Ground-state bootstrap of a soft mode with two components

On the whole of ℝ², with ħ = 1, H = ½(p_x² + p_y²) + V and
  V = −3(x² + y²) + 0.25(x² + y²)² − 0.5x²y² + 0.1(x² + y²)³ − 0.5x².
Bound the ground energy E₀ on both sides.

Bounds, including derived ones, are rounded outwards (lower ones down, upper ones up). Widths and growth factors come from the printed numbers, and keep two significant digits.

Expanded, V = 0.1x⁶ + 0.3x⁴y² + 0.3x²y⁴ + 0.1y⁶ + 0.25x⁴ + 0.25y⁴ − 3.5x² − 3y². The ground state is invariant under y → −y and x → −x. The partial derivatives of V are
  V_x = 0.6x⁵ + 1.2x³y² + 0.6xy⁴ + x³ − 7x
  V_y = 0.6x⁴y + 1.2x²y³ + 0.6y⁵ + y³ − 6y
Stationarity, ⟨[H, O]⟩ = 0, gives
  O = xp_x: ⟨p_x²⟩ = 0.6⟨x⁶⟩ + 1.2⟨x⁴y²⟩ + 0.6⟨x²y⁴⟩ + ⟨x⁴⟩ − 7⟨x²⟩
  O = yp_y: ⟨p_y²⟩ = 0.6⟨x⁴y²⟩ + 1.2⟨x²y⁴⟩ + 0.6⟨y⁶⟩ + ⟨y⁴⟩ − 6⟨y²⟩
So E₀ = ⟨ε⟩, with ε = 0.4x⁶ + 1.2x⁴y² + 1.2x²y⁴ + 0.4y⁶ + 0.75x⁴ + 0.75y⁴ − 7x² − 6y².

Every state has ⟨O†O⟩ ≥ 0, and the ground state also has ⟨O†[H, O]⟩ ≥ 0, as O cannot lower its energy. For O = ∂_x + W, with a polynomial W, these are ⟨P⟩ ≥ 0 and ⟨N⟩ ≥ 0, where
  P = xV_x + W² − W_x, N = ½V_xx − 2WV_x + 0.5|∇W|², and likewise in the other variables.

From below:
  O = ∂_x − 0.7x + 0.4x³ + 0.3xy²: P₁ = 0.76x⁶ + 1.44x⁴y² + 0.69x²y⁴ + 0.44x⁴ − 0.42x²y² − 7.71x² − 0.3y² + 0.7
  O = ∂_y − 0.6y + 0.4x²y + 0.4y³: P₂ = 0.76x⁴y² + 1.52x²y⁴ + 0.76y⁶ − 0.48x²y² + 0.52y⁴ − 0.4x² − 6.84y² + 0.6
  ε − 0.5P₁ − 0.5P₂ = 0.02x⁶ + 0.1x⁴y² + 0.095x²y⁴ + 0.02y⁶ + 0.53x⁴ + 0.45x²y² + 0.49y⁴ − 2.945x² − 2.43y² − 0.65
This equals −4.8 + Σ vᵀGv, where the positive pivots of G's Gaussian elimination show that it is a sum of squares:
  v = (y², x², 1), G = [0.5726, 0.542, −1.519; 0.542, 0.53, −1.4725; −1.519, −1.4725, 4.15], pivots ≈ 0.57, 0.017, 0.050
  v = (xy², x³), G = [0.0706, −0.0365; −0.0365, 0.02], pivots ≈ 0.071, 0.0011
  v = (y³, x²y, y), G = [0.02, 0.0122, −0.0413; 0.0122, 0.173, −0.317; −0.0413, −0.317, 0.608], pivots ≈ 0.020, 0.17, 0.0084
Hence E₀ ≥ −4.8.

From above:
  O = ∂_x + 1.3x − 0.1xy²: N₃ = 0.12x⁶y² + 0.24x⁴y⁴ + 0.12x²y⁶ − 1.56x⁶ − 2.92x⁴y² − 1.56x²y⁴ − 1.1x⁴ + 0.42x²y² + 0.305y⁴ + 19.7x² − 0.13y² − 2.655
  O = ∂_y + 1.3y + 0.1x²y: N₄ = −0.12x⁶y² − 0.24x⁴y⁴ − 0.12x²y⁶ − 1.56x⁴y² − 3.32x²y⁴ − 1.56y⁶ + 0.305x⁴ + 3.02x²y² − 1.1y⁴ + 0.13x² + 17.1y² − 2.155
  −ε − 0.3N₃ − 0.3N₄ = 0.068x⁶ + 0.144x⁴y² + 0.264x²y⁴ + 0.068y⁶ − 0.5115x⁴ − 1.032x²y² − 0.5115y⁴ + 1.051x² + 0.909y² + 1.443
This equals 1.15 + Σ vᵀGv:
  v = (y², x², 1), G = [0.0165, 0.013, −0.0605; 0.013, 0.0145, −0.0545; −0.0605, −0.0545, 0.293], pivots ≈ 0.017, 0.0043, 0.060
  v = (xy², x³, x), G = [0.1442, 0.0445, −0.296; 0.0445, 0.068, −0.263; −0.296, −0.263, 1.16], pivots ≈ 0.14, 0.054, 0.0094
  v = (y³, x²y, y), G = [0.068, 0.0599, −0.264; 0.0599, 0.055, −0.233; −0.264, −0.233, 1.03], pivots ≈ 0.068, 0.0022, 0.0050
Hence E₀ ≤ −1.15.

From below:
  O = ∂_x − 2.2x + 0.9x³ + 0.6xy²: P₅ = 1.41x⁶ + 2.28x⁴y² + 0.96x²y⁴ − 2.96x⁴ − 2.64x²y² − 4.86x² − 0.6y² + 2.2
  O = ∂_x − 1.4x + 0.8x³ + 0.2xy²: N₆ = −0.96x⁸ − 2.16x⁶y² − 1.44x⁴y⁴ − 0.24x²y⁶ + 0.08x⁶ + 2.96x⁴y² + 1.68x²y⁴ + 18.38x⁴ + 5.16x²y² + 0.32y⁴ − 21.46x² − 0.28y² − 2.52
  O = ∂_y − 1.5y + 0.6x²y + 0.9y³: P₇ = 0.96x⁴y² + 2.28x²y⁴ + 1.41y⁶ − 1.8x²y² − 1.7y⁴ − 0.6x² − 6.45y² + 1.5
  O = ∂_y − y + 0.3x²y + y³: N₈ = −0.36x⁶y² − 1.92x⁴y⁴ − 2.76x²y⁶ − 1.2y⁸ + 1.2x⁴y² + 1.8x²y⁴ − 0.8y⁶ + 0.345x⁴ + 6.48x²y² + 20y⁴ − 0.3x² − 13.5y² − 2.5
  ε − 0.59P₅ − 0.04N₆ − 0.51P₇ − 0.026N₈ = 0.0384x⁸ + 0.09576x⁶y² + 0.10752x⁴y⁴ + 0.08136x²y⁶ + 0.0312y⁸ − 0.4351x⁶ − 0.7844x⁴y² − 0.6432x²y⁴ − 0.2983y⁶ + 1.75223x⁴ + 2.10072x²y² + 1.0842y⁴ − 2.9604x² − 1.9943y² − 1.8972
This equals −3.76 + 0.0044x²y⁴ + vᵀGv:
  v = (x²y² + y⁴, x⁴ − y⁴, y², x², 1), G = [0.08856, 0.04788, −0.252, −0.28935, 0.385; 0.04788, 0.0384, −0.10285, −0.21755, 0.251; −0.252, −0.10285, 0.8162, 0.66536, −0.99715; −0.28935, −0.21755, 0.66536, 1.25023, −1.4802; 0.385, 0.251, −0.99715, −1.4802, 1.8628], pivots ≈ 0.089, 0.013, 0.010, 0.0038, 0.011
Hence E₀ ≥ −3.76.

Give weight 1 to x and y and weight 3 to each momentum. Both conditions, for all O up to a total weight, and stationarity, for products of two such O, form a semidefinite program in the moments. Its least and greatest ⟨H⟩ bound E₀, and its duals are checked exactly. The width between the bounds is relative to the zero-point energy, E₀ − min V ≈ 2.57.

constraints | free moments | lower | upper | width | seconds
⟨V⟩ with position moments only | 9 | −6.0599 | none | — | 0.03
weight 3, without ⟨O†[H, O]⟩ ≥ 0 | 9 | −4.61 | none | — | 0.03
weight 3 (12 operators) | 12 | −4.61 | −1.52 | 1.2 | 0.08
weight 4 (21 operators) | 21 | −3.66 | −2.09 | 0.61 | 0.1
weight 5 (33 operators) | 31 | −3.537 | −3.07 | 0.18 | 0.2
weight 6 (51 operators) | 42 | −3.49135 | −3.28 | 0.082 | 0.5
weight 7 (75 operators) | 57 | −3.490796 | −3.471 | 0.0077 | 2
weight 8 (105 operators) | 75 | −3.4907580 | −3.4896 | 4.5×10⁻⁴ | 4
weight 9 (145 operators) | 93 | −3.49075692 | −3.49075679 | 5.1×10⁻⁸ | 13

Trial states give E₀ ≤ −3.29 (Hartree product) and E₀ ≤ −3.49075690 (60 oscillator states a variable). The bootstrap's upper bound passes the first at weight 7.

With constraints left out at weight 8, each bound's distance from the opposite end of the best interval, [−3.49075692, −3.49075690], grows by the factor in brackets:

restriction | lower | upper
momenta appear in no product | −3.588 (×88000) | −2.36 (×980)
no O above weight 3 mixes variables | −3.516 (×23000) | −3.13 (×310)
⟨O†O⟩ only without momenta | −3.49092 (×150) | −3.453 (×33)
⟨O†O⟩ only to weight 7 | −3.490777 (×18) | −3.478 (×11)
no O of weight 8 acts on x | −3.490795 (×35) | −3.472 (×16)

The same constraints bound other means. The further columns are uncertified.

mean of | certified at weight 8 | a loose optimum at weight 3, without ⟨O†[H, O]⟩ ≥ 0 | Hartree product state
x² | [1.6132, 1.6155] | 1.76 | 1.76
y² | [0.7451, 0.7464] | 0.95 | 0.53
x²y² | [0.89912, 0.89942] | 1.68 | 0.93
x⁴ | [3.7087, 3.7154] | 3.10 | 4.06
p_x² | [1.3470, 1.3524] | 0.93 | 1.58

O = x − 0.12x³ − 0.04xy² has zero mean, ⟨O[H, O]⟩ ≤ 0.1465 and ⟨O²⟩ ≥ 0.8168, so E₁ − E₀ ≤ 0.180 (diagonalization gives 0.129). The variance of x is at least 1.613, so the dipole sum rule makes its polarizability at least 4 × 1.613² ≥ 10.407. The harmonic approximation min V + ½Σω, with min V ≈ −6.060 and ω ≈ 1.59, 4.85, gives −2.84, which is provably too high.